Three lower bounds compared for a sextic single well

(a) A particle on the line has H = −d²/dx² + V with V = x⁶ − x (ħ²/2m = 1). E₀ is its lowest energy. Bound E₀ by a solvable potential, by a factorization and by Temple's inequality.
(b) As in (a), with V = 4x⁶ − x.

Bounds are rounded outwards (lower ones down, upper ones up). Gaps, percentages and ratios of misses come from the rounded numbers as printed.

(a) The harmonic potential V₀ = x² − x has levels eₙ = (2n + 1) − 1/4. Since
  V − V₀ + 2/5 = x⁶ − x² + 2/5 = x²(x² − 1/2)² + (x² − 5/8)² + 3/320 ≥ 0
min–max gives E₀ ≥ 3/4 − 2/5 = 7/20.

For real W(x), integrating ‖ψ′ + Wψ‖² by parts gives H = A†A + U, with A = d/dx + W and U = V + W′ − W². As A†A ≥ 0, E₀ ≥ inf U, and a number lies under U if the difference can be written with no negative term. With W = kx³ + bx + a, U = (1 − k²)x⁶ − 2bkx⁴ − 2akx³ + (3k − b²)x² − (2ab + 1)x + b − a², and inf U is largest near a = −0.288, b = 1.07 and k = 0.620. For W = 3x³/5 + 43x/40 − 3/10,
  W′ = 9x²/5 + 43/40 and W² = 9x⁶/25 + 129x⁴/100 − 9x³/25 + 1849x²/1600 − 129x/200 + 9/100
  U = 16x⁶/25 − 129x⁴/100 + 9x³/25 + 1031x²/1600 − 71x/200 + 197/200
  U − 91/100 = (x + 9/8)²[(16/25)(x² − 9x/8 + 1/4)² + (1/100)(x − 9/8)² + 9/1600] + (1/1200)(x − 39/32)² + 59x²/19200 ≥ 0
so E₀ ≥ 91/100 = 0.91.

Let E₁ be the next level. The harmonic potential V₀ = 25x²/9 − 25x/27 has levels eₙ = (5/3)(2n + 1) − 25/324. Since
  V − V₀ + 55/27 = x⁶ − 25x²/9 − 2x/27 + 55/27 = (x − 1)²[(x + 1)²(x² + 2) + 1/27] + 5x²/27 ≥ 0
min–max gives E₁ ≥ 1595/324 − 55/27 = 935/324 > 14/5. If E₁ ≥ ρ, then (H − E₀)(H − ρ) ≥ 0, so a state of mean energy η < ρ and variance σ² gives Temple's bounds η − σ²/(ρ − η) ≤ E₀ ≤ η.

For ψ = φ = e^(−x²), (H − 1)ψ = (x⁶ − 4x² − x + 1)φ. Averaging over the normalized φ², x is Gaussian with mean 0 and variance 1/4, so ⟨x⟩ = 0, ⟨x²⟩ = 1/4, ⟨x³⟩ = 0, ⟨x⁴⟩ = 3/16, ⟨x⁶⟩ = 15/64, ⟨x⁷⟩ = 0, ⟨x⁸⟩ = 105/256 and ⟨x¹²⟩ = 10395/4096. Then
  (ψ, (H − 1)ψ) = ⟨x⁶ − 4x² − x + 1⟩ = 15/64 − 1 + 1 = 15/64
  ‖(H − 1)ψ‖² = ⟨x¹² − 8x⁸ − 2x⁷ + 2x⁶ + 16x⁴ + 8x³ − 7x² − 2x + 1⟩ = 10395/4096 − 105/32 + 15/32 + 3 − 7/4 + 1 = 8091/4096
so η = 1 + 15/64 = 79/64 and σ² = 8091/4096 − (15/64)² = 3933/2048. Thus E₀ ≥ 79/64 − (3933/2048)/(14/5 − 79/64) = 83/10688 > 0.007.

So 0.91 ≤ E₀ ≤ 1.24, a gap of 20% of the zero-point energy (1.63). Numerically (uncertified) E₀ ≈ 1.050. On the same scale the lower bounds 0.35, 0.91 and 0.007 miss it by 43%, 8.6% and 64%, and the upper by 12%. Here the factorization comes 0.7/0.14 = 5.0 times closer than the solvable potential.

(b) The harmonic potential V₀ = 9x²/4 − 9x/8 has levels eₙ = (3/2)(2n + 1) − 9/64. Since
  V − V₀ + 53/72 = 4x⁶ − 9x²/4 + x/8 + 53/72 = (x + 2/3)²[(x − 2/3)²(4x² + 32/9) + 35/864] + (23/288)(x + 4/9)² ≥ 0
min–max gives E₀ ≥ 87/64 − 53/72 = 359/576.

With W = kx³ + bx + a, U = (4 − k²)x⁶ − 2bkx⁴ − 2akx³ + (3k − b²)x² − (2ab + 1)x + b − a², and inf U is largest near a = −0.213, b = 1.52 and k = 1.19. For W = 6x³/5 + 3x/2 − 9/40,
  W′ = 18x²/5 + 3/2 and W² = 36x⁶/25 + 18x⁴/5 − 27x³/50 + 9x²/4 − 27x/40 + 81/1600
  U = 64x⁶/25 − 18x⁴/5 + 27x³/50 + 27x²/20 − 13x/40 + 2319/1600
  U − 17/12 = (x − 1/8)²[(64/25)(x² + x/8 − 7/10)² + (8/125)(x + 27/32)² + 5587/320000] + (1/512)(x + 99/40)² + 49/307200 ≥ 0
so E₀ ≥ 17/12 > 1.41.

The harmonic potential V₀ = 4x² − x has levels eₙ = 2(2n + 1) − 1/16. Since
  V − V₀ + 8/5 = 4x⁶ − 4x² + 8/5 = 4x²(x² − 1/2)² + 4(x² − 5/8)² + 3/80 ≥ 0
min–max gives E₁ ≥ 95/16 − 8/5 = 347/80 > 13/3.

For ψ = φ = e^(−3x²/2), (H − 2)ψ = (4x⁶ − 9x² − x + 1)φ. Averaging over the normalized φ², x is Gaussian with mean 0 and variance 1/6, so ⟨x⟩ = 0, ⟨x²⟩ = 1/6, ⟨x³⟩ = 0, ⟨x⁴⟩ = 1/12, ⟨x⁶⟩ = 5/72, ⟨x⁷⟩ = 0, ⟨x⁸⟩ = 35/432 and ⟨x¹²⟩ = 385/1728. Then
  (ψ, (H − 2)ψ) = ⟨4x⁶ − 9x² − x + 1⟩ = 5/18 − 3/2 + 1 = −2/9
  ‖(H − 2)ψ‖² = ⟨16x¹² − 72x⁸ − 8x⁷ + 8x⁶ + 81x⁴ + 18x³ − 17x² − 2x + 1⟩ = 385/108 − 35/6 + 5/9 + 27/4 − 17/6 + 1 = 173/54
so η = 2 − 2/9 = 16/9 and σ² = 173/54 − (2/9)² = 511/162. Thus E₀ ≥ 16/9 − (511/162)/(13/3 − 16/9) = 25/46 > 0.54.

So 1.41 ≤ E₀ ≤ 1.78, a gap of 18% of the zero-point energy (2.01). Numerically (uncertified) E₀ ≈ 1.571. On the same scale the lower bounds 0.62, 1.41 and 0.54 miss it by 47%, 8.0% and 51%, and the upper by 10%. Here the factorization comes 0.951/0.161 ≈ 5.9 times closer than the solvable potential.